Vibrational levels v = 0 to 7 of ¹²C³⁷Cl

The ²Π state of ¹²C³⁷Cl, not rotating and with electron spin ignored, is modelled in cm⁻¹ on the whole line by

H = −6.029 d²/dx² + V, V = 31140y² − 900y³ + 3800y⁴ + 3300y⁵ + 1600y⁶, y = 1 − e⁻ˣ < 1.

Here x = 1.8(r − 1.656) for a bond length r in Å, and the reduced mass 9.0592 u gives the kinetic coefficient K = 6.029. V was fitted to CCSD(T)/def2-TZVPP energies from 1.43 to 2.06 Å (rms error 0.6 cm⁻¹ about its unrounded minimum) and made to keep a single well outside that range; the rounded numbers define H.

Enclose the eigenvalues E₀ < … < E₇. Could a single Morse curve have these 8 levels? All claims are about this model, not about experiment.

Bounds, including derived ones and any figure marked "at least", are rounded outwards (lower ones down, upper ones up). Unless stated otherwise, widths and differences come from the printed numbers.

A lower bound on E₇ from a trial function needs one on E₈ first. The Morse curve M = 32000(y − 0.0009)² − 48 lies under V, since V − M ≈ 47.97 + 57.6y − 860y² − 900y³ + 3800y⁴ + 3300y⁵ + 1600y⁶ is never negative for y ≤ 1 (Sturm's theorem). Its levels, 877.6808(v + ½) − 6.029(v + ½)² − 48, are lower bounds by the min–max principle: E₀ ≥ 389.3, E₁ ≥ 1254.9, E₂ ≥ 2108.5, E₃ ≥ 2950.0, E₄ ≥ 3779.4, E₅ ≥ 4596.8, E₆ ≥ 5402.1, E₇ ≥ 6195.4 and E₈ ≥ 6976.6.

As trial functions take φ_v = exp(−(72.14 − v)x − 72.7e⁻ˣ) L_v^(144.28 − 2v)(145.4e⁻ˣ), with L a Laguerre polynomial. They are the eigenfunctions of a Morse curve close to 31865(y − 0.000825)², and their mean energies ε and variances σ² are rational. Kato's inequalities, ε − σ²/(β − ε) ≤ E_v ≤ ε + σ²/(ε − α) for E_(v−1) ≤ α < ε < β ≤ E_(v+1), pass each level's best bound so far to its neighbour. Going down, the first step is 6218.1174 − 408.71/(6976.6 − 6218.1174) for E₇. Going up from E₀ ≤ 432.315, the first step is 1288.6026 + 73.06/856.2876 for E₁.

v | ε | σ² | lower | upper
0 | 432.3149 | 38.87 | 432.269 | 432.315
1 | 1288.6026 | 73.06 | 1288.516 | 1288.688
2 | 2134.7332 | 118.60 | 2134.591 | 2134.874
3 | 2970.8598 | 151.72 | 2970.676 | 2971.042
4 | 3797.1275 | 163.66 | 3796.927 | 3797.326
5 | 4613.6740 | 170.74 | 4613.462 | 4613.884
6 | 5420.6296 | 222.63 | 5420.350 | 5420.906
7 | 6218.1174 | 408.71 | 6217.578 | 6218.631

Lehmann's method uses all functions at once: if (H − λ)(H − 6976.6) is negative on a j-dimensional space, at least j levels lie between λ and 6976.6, and as at most 8 lie below that, E_(8−j) > λ. Take exp(−(65.14 + k)x − 72.7e⁻ˣ) for k = 0, …, N − 1, which span φ₀ to φ₇ at N = 8. With Ritz values from above, the widths for some of the levels, in parts per million of the fundamental (856.3 cm⁻¹), are as follows. The first row is the table above, and the others are taken before rounding. Only the first row's time includes optimizing the exponents.

functions | E₀ | E₁ | E₃ | E₅ | E₆ | E₇ | time
one each | 54 | 200 | 430 | 490 | 650 | 1200 | 800 ms
N = 8 | <0.001 | 0.013 | 4.0 | 52 | 140 | 570 | 9 ms
N = 12 | <0.001 | <0.001 | <0.001 | 0.0040 | 0.052 | 90 | 10 ms
N = 16 | <0.001 | <0.001 | <0.001 | <0.001 | <0.001 | 0.015 | 20 ms

For v = 4 and 5, ε is provably below E_v (by up to 0.0076), so the mean alone would have been a false upper bound. The best of these enclosures for ¹²C³⁷Cl, rounded outwards, are:

v | E_v | E_v − 2E_(v−1) + E_(v−2)
0 | [432.28986, 432.28987] | –
1 | [1288.56890, 1288.56891] | –
2 | [2134.70652, 2134.70653] | [−10.14144, −10.14140]
3 | [2970.85083, 2970.85084] | [−9.99333, −9.99329]
4 | [3797.13506, 3797.13507] | [−9.86010, −9.86006]
5 | [4613.67863, 4613.67864] | [−9.74068, −9.74064]
6 | [5420.58816, 5420.58817] | [−9.63406, −9.63402]
7 | [6217.95841, 6217.95843] | [−9.53930, −9.53925]

A Morse spectrum has equal second differences, so these levels are not one. Extrapolating it from the lowest three gives 21E₂ − 35E₁ + 15E₀ for v = 7. That lies in [6213.27297, 6213.27368], and is too low by at least 4.6 cm⁻¹.

Gaps and ratios use the printed bounds unless stated. Intermediate decimals and uncertified values are each rounded from full precision.